The lowest D level of four bosons on a centre of charge 12, from its neighbours in Z

Four identical spinless bosons of unit mass and charge −1 move around a fixed charge Z = 12. In the continuum and in atomic units, H = Σᵢ(pᵢ²/2 − 12/rᵢ) + Σᵢ<ⱼ 1/rᵢⱼ. The sector D has L = 2 and even parity, with multiplets at E₁ ≤ E₂ ≤ …. Separate calculations give lower bounds on E₁ for two other values of the attracting charge Z, and for each a trial state with kinetic energy at most T, ⟨Σ1/rᵢ⟩ at least A and repulsion at most B:
Z | E₁ ≥ | T | A | B
10 | −134.7768 | 134.7755 | 28.9028 | 19.4779
18 | −465.5547 | 465.5521 | 53.7913 | 37.1410
What do these prove about E₁ at Z = 12, with no new integrals?

Bounds are rounded outwards (lower ones down, upper ones up), with square roots rounded up and E₁/Z² down. Gaps come from the printed bounds.

E₁ is a minimum over states, so each row gives an upper bound T − 12A + B. Shrinking all lengths by s makes that s²T − s(12A − B), whose least value is −(12A − B)²/(4T).
From Z = 10: 12A − B = 327.3557, so E₁ ≤ −192.5802 as it stands, and E₁ ≤ −198.7782 at s ≈ 1.2144.
From Z = 18: 12A − B = 608.3546, so E₁ ≤ −142.8025 as it stands, and E₁ ≤ −198.7400 at s ≈ 0.6534.

Without repulsion the sector begins with 1s³3d at −224, so E₁ ≥ −(14/9)Z² ≥ −224. Gaps below are measured from −198.7782, relative to the 25.2218 between these two.

1. In lengths 1/Z, H/Z² has a unit attracting charge and a positive repulsion of strength 1/Z. So E₁/Z² can only rise as Z falls, and E₁ ≥ (2/3)² × (−465.5547) ≥ −206.9132, a gap of 32%.
2. A minimum of linear functions of Z is concave, and lies above its chords. As 12 = (3/4)·10 + (1/4)·18, E₁ ≥ (3/4)(−134.7768) + (1/4)(−465.5547) ≥ −217.4713, a gap of 74%. Even −(14/9)Z² alone would lose (14/9) × 2 × 6 = 18.7 to this chord, against the 18.7 lost here.
3. Likewise E₁/Z² is concave in 1/Z. As 1/12 = (5/8)/10 + (3/8)/18, E₁ ≥ 144[(5/8)(−1.3477680) + (3/8)(−1.4368973)] ≥ −198.8916, a gap of 0.45%.
4. By the dilation above, √(−E₁) is a maximum of the linear functions (ZA − B)/(2√T), so it's convex in Z. Then √(−E₁) ≤ (3/4) × 11.609342 + (1/4) × 21.576717, and E₁ ≥ −198.8435, a gap of 0.26%.
5. Its slope never exceeds the limit √(14/9), so Z = 10 alone gives √(−E₁) ≤ 11.609342 + 2 × 1.247220, and E₁ ≥ −198.9167, a gap of 0.55%.

Thus −198.8435 ≤ E₁ ≤ −198.7782, by step 4. Uncertified, an interpolation of separate variational energies at Z = 4, 6, 10 and 18 gives E₁ ≈ −198.8032, and step 4 with those energies as inputs gives −198.8417. So of the gap of 0.0653, about 0.0250 is in the borrowed trial state, 0.0385 in the chord and 0.0018 in the given lower bounds.